A sum of squares for eight Majorana fermions with six couplings

The γᵢ are Hermitian, with γᵢγⱼ + γⱼγᵢ = 2δᵢⱼ, and act on 16 states, of both fermion parities. A string is a Hermitian product such as iγ₁γ₂, and squares to 1. Enclose the lowest eigenvalue E₀ of
  (a) H = 2iγ₁γ₂ + 2iγ₂γ₈ + iγ₄γ₆ − γ₁γ₂γ₃γ₇ + 3γ₁γ₃γ₆γ₇ − 3γ₂γ₄γ₅γ₈
  (b) H = −3iγ₁γ₂ + iγ₂γ₈ − 3iγ₄γ₆ + 2γ₁γ₂γ₃γ₇ + γ₁γ₃γ₆γ₇ − 3γ₂γ₄γ₅γ₈
  (c) H = −iγ₁γ₂ − 2iγ₂γ₈ + 2iγ₄γ₆ + γ₁γ₂γ₃γ₇ − 2γ₁γ₃γ₆γ₇ − γ₂γ₄γ₅γ₈

Bounds are rounded outwards (lower ones down, upper ones up). Unless stated otherwise, percentages come from the rounded numbers as printed.

(a) Giving each term its own lowest eigenvalue, E₀ ≥ −12. The aim is to write the energy as a constant plus squares A†A, whose means cannot be negative. Take
  A₁ = 2 + γ₁γ₃γ₆γ₇ − 3γ₂γ₄γ₅γ₈ + 2iγ₄γ₅ − iγ₂γ₃γ₆γ₇ + 3iγ₁γ₄γ₅γ₈
    A₁†A₁ = 28 + 4γ₁γ₃γ₆γ₇ − 12γ₂γ₄γ₅γ₈ + 8iγ₄γ₅ + 4iγ₁γ₃γ₄γ₅γ₆γ₇ + 16iγ₁γ₂ + 12iγ₂γ₈
  A₂ = 10 + 2iγ₄γ₆ − 2γ₁γ₂γ₃γ₇ + 5γ₁γ₃γ₆γ₇ − 3γ₂γ₄γ₅γ₈ − 2iγ₄γ₅
    A₂² = 146 + 40iγ₄γ₆ − 40γ₁γ₂γ₃γ₇ + 100γ₁γ₃γ₆γ₇ − 60γ₂γ₄γ₅γ₈ − 40iγ₄γ₅ − 8iγ₁γ₂γ₃γ₄γ₆γ₇ + 8iγ₁γ₂γ₃γ₄γ₅γ₇ + 30γ₁γ₂γ₃γ₄γ₅γ₆γ₇γ₈ − 20iγ₁γ₃γ₄γ₅γ₆γ₇ − 12iγ₂γ₈
  A₃ = iγ₄γ₆ + 4γ₁γ₂γ₃γ₇ − iγ₄γ₅ + 4iγ₁γ₃γ₇γ₈
    A₃†A₃ = 34 + 8iγ₁γ₂γ₃γ₄γ₆γ₇ − 8iγ₁γ₂γ₃γ₄γ₅γ₇ + 32iγ₂γ₈
Let W = 5A₁†A₁ + A₂² + A₃†A₃, and compare it with the energy term by term:
operator | coefficient in W | in 40H
iγ₁γ₂ | 5·16 = 80 | 80
iγ₂γ₈ | 5·12 − 12 + 32 = 80 | 80
iγ₄γ₆ | 40 | 40
γ₁γ₂γ₃γ₇ | −40 | −40
γ₁γ₃γ₆γ₇ | 5·4 + 100 = 120 | 120
γ₂γ₄γ₅γ₈ | 5·(−12) − 60 = −120 | −120
iγ₄γ₅ | 5·8 − 40 = 0 | 0
iγ₁γ₃γ₄γ₅γ₆γ₇ | 5·4 − 20 = 0 | 0
iγ₁γ₂γ₃γ₄γ₆γ₇ | −8 + 8 = 0 | 0
iγ₁γ₂γ₃γ₄γ₅γ₇ | 8 − 8 = 0 | 0
γ₁γ₂γ₃γ₄γ₅γ₆γ₇γ₈ | 30 | 0
1 | 5·28 + 146 + 34 = 320 | 0
So 40H = W − 320 − 30γ₁γ₂γ₃γ₄γ₅γ₆γ₇γ₈. As ⟨W⟩ ≥ 0 and no string's mean exceeds 1 in size, E₀ ≥ (−320 − 30)/40 = −35/4 = −8.75.

For an upper bound, start from the uniform mixture with iγ₄γ₅ = 1, γ₁γ₃γ₆γ₇ = iγ₂γ₈ = −1. With c = cos θ and s = sin θ, U = exp(iθG/2) has U†PU = cP + i·sPG if P anticommutes with G. Apply U for
  G = iγ₁γ₈, c₁ = 40/41, s₁ = 9/41
Only products of the fixed strings have nonzero means in the starting state, so ⟨iγ₁γ₂⟩ = −s₁ = −9/41, ⟨iγ₂γ₈⟩ = ⟨γ₁γ₃γ₆γ₇⟩ = −c₁ = −40/41, ⟨iγ₄γ₆⟩ = ⟨γ₁γ₂γ₃γ₇⟩ = 0, ⟨γ₂γ₄γ₅γ₈⟩ = c₁ = 40/41. This gives ⟨H⟩ = 2·(−9/41) + 2·(−40/41) + 3·(−40/41) − 3·(40/41) = −338/41 ≤ −8.2439.

Hence −8.75 ≤ E₀ ≤ −8.2439, a gap of 6.1% of the trial energy's depth below the spectrum's mean (at 0). Numerically (uncertified) E₀ ≈ −8.6637, so the upper bound has 83% of the slack. Of the unrounded lower bound's slack in the ground state, in shares rounded to add up, the squares in turn hold 67%, 26%, 7%, and the leftover terms 0%.

(b) Term by term, E₀ ≥ −13. Take
  A₁ = 6 − 5iγ₄γ₆ − 2γ₂γ₄γ₅γ₈ − iγ₄γ₅
    A₁² = 66 − 60iγ₄γ₆ − 24γ₂γ₄γ₅γ₈ − 12iγ₄γ₅ − 4iγ₂γ₈
  A₂ = 6 − 5iγ₁γ₂ + 2iγ₂γ₈ − 3γ₂γ₄γ₅γ₈
    A₂² = 74 − 60iγ₁γ₂ + 24iγ₂γ₈ − 36γ₂γ₄γ₅γ₈ + 12iγ₄γ₅
  A₃ = 2 + 2γ₁γ₂γ₃γ₇ + γ₁γ₃γ₆γ₇
    A₃² = 9 + 8γ₁γ₂γ₃γ₇ + 4γ₁γ₃γ₆γ₇
Let W = A₁² + A₂² + 5A₃²:
operator | in W | in 20H
iγ₁γ₂ | −60 | −60
iγ₂γ₈ | −4 + 24 = 20 | 20
iγ₄γ₆ | −60 | −60
γ₁γ₂γ₃γ₇ | 5·8 = 40 | 40
γ₁γ₃γ₆γ₇ | 5·4 = 20 | 20
γ₂γ₄γ₅γ₈ | −24 − 36 = −60 | −60
iγ₄γ₅ | −12 + 12 = 0 | 0
1 | 66 + 74 + 5·9 = 185 | 0
So 20H = W − 185. As ⟨W⟩ ≥ 0, E₀ ≥ −37/4 = −9.25.

For an upper bound, start from the uniform mixture with iγ₁γ₂ = iγ₄γ₆ = iγ₃γ₇ = 1. Apply U for
  G = γ₁γ₄γ₅γ₈, c₁ = 12/13, s₁ = −5/13
Then ⟨iγ₁γ₂⟩ = ⟨iγ₄γ₆⟩ = c₁ = 12/13, ⟨iγ₂γ₈⟩ = ⟨γ₁γ₃γ₆γ₇⟩ = 0, ⟨γ₁γ₂γ₃γ₇⟩ = −c₁ = −12/13, ⟨γ₂γ₄γ₅γ₈⟩ = −s₁ = 5/13. This gives ⟨H⟩ = −3·(12/13) − 3·(12/13) + 2·(−12/13) − 3·(5/13) = −111/13 ≤ −8.5384.

Hence −9.25 ≤ E₀ ≤ −8.5384, a gap of 8.3% of the trial energy's depth below the spectrum's mean (at 0). Numerically E₀ ≈ −9.0897, so the upper bound has 77% of the slack. The squares hold 16%, 49%, 35%.

(c) Term by term, E₀ ≥ −9. Take
  A₁ = 10 + 6iγ₄γ₆ − 6γ₁γ₃γ₆γ₇ − 3γ₂γ₄γ₅γ₈ − 4γ₂γ₆ − 2γ₁γ₃γ₄γ₅γ₇γ₈
    A₁†A₁ = 201 + 120iγ₄γ₆ − 120γ₁γ₃γ₆γ₇ − 60γ₂γ₄γ₅γ₈ − 48iγ₂γ₄ − 24iγ₁γ₃γ₅γ₆γ₇γ₈ − 20γ₁γ₂γ₃γ₄γ₅γ₆γ₇γ₈ + 36γ₁γ₂γ₃γ₇
  A₂ = 1 + 6γ₁γ₂γ₃γ₇ + 2iγ₃γ₇ − 2iγ₁γ₃γ₄γ₇ + iγ₂γ₅γ₆γ₈ − 5iγ₁γ₃γ₇γ₈
    A₂†A₂ = 71 + 12γ₁γ₂γ₃γ₇ + 4iγ₃γ₇ − 24iγ₁γ₂ + 24iγ₂γ₄ + 12iγ₁γ₃γ₅γ₆γ₇γ₈ − 60iγ₂γ₈ + 4γ₁γ₂γ₃γ₄γ₅γ₆γ₇γ₈
Let W = A₁†A₁ + 2A₂†A₂:
operator | in W | in 60H
iγ₁γ₂ | 2·(−24) = −48 | −60
iγ₂γ₈ | 2·(−60) = −120 | −120
iγ₄γ₆ | 120 | 120
γ₁γ₂γ₃γ₇ | 36 + 2·12 = 60 | 60
γ₁γ₃γ₆γ₇ | −120 | −120
γ₂γ₄γ₅γ₈ | −60 | −60
iγ₂γ₄ | −48 + 2·24 = 0 | 0
iγ₁γ₃γ₅γ₆γ₇γ₈ | −24 + 2·12 = 0 | 0
γ₁γ₂γ₃γ₄γ₅γ₆γ₇γ₈ | −20 + 2·4 = −12 | 0
iγ₃γ₇ | 2·4 = 8 | 0
1 | 201 + 2·71 = 343 | 0
So 60H = W − 343 − 12iγ₁γ₂ + 12γ₁γ₂γ₃γ₄γ₅γ₆γ₇γ₈ − 8iγ₃γ₇. Thus E₀ ≥ (−343 − 12 − 12 − 8)/60 = −25/4 = −6.25.

For an upper bound, start from the uniform mixture with iγ₄γ₅ = −1, γ₁γ₃γ₆γ₇ = iγ₂γ₈ = 1. Apply U in turn for
  G = γ₁γ₃γ₄γ₇, c₁ = 4/5, s₁ = −3/5
  G = iγ₁γ₈, c₂ = 40/41, s₂ = 9/41
  G = γ₁γ₃γ₇γ₈, c₃ = 40/41, s₃ = −9/41
Then ⟨iγ₁γ₂⟩ = s₂c₃ = 360/1681, ⟨iγ₂γ₈⟩ = c₂c₃ = 1600/1681, ⟨iγ₄γ₆⟩ = s₁ = −3/5, ⟨γ₁γ₂γ₃γ₇⟩ = c₂s₃ = −360/1681, ⟨γ₁γ₃γ₆γ₇⟩ = ⟨γ₂γ₄γ₅γ₈⟩ = c₁c₂c₃ = 1280/1681. This gives ⟨H⟩ = −360/1681 − 2·(1600/1681) + 2·(−3/5) − 360/1681 − 2·(1280/1681) − 1280/1681 ≤ −5.8162.

Hence −6.25 ≤ E₀ ≤ −5.8162, a gap of 7.5% of the trial energy's depth below the spectrum's mean (at 0). Numerically E₀ ≈ −6.1231, so the upper bound has 71% of the slack. The squares hold 14%, 5%, and the leftover terms 81%.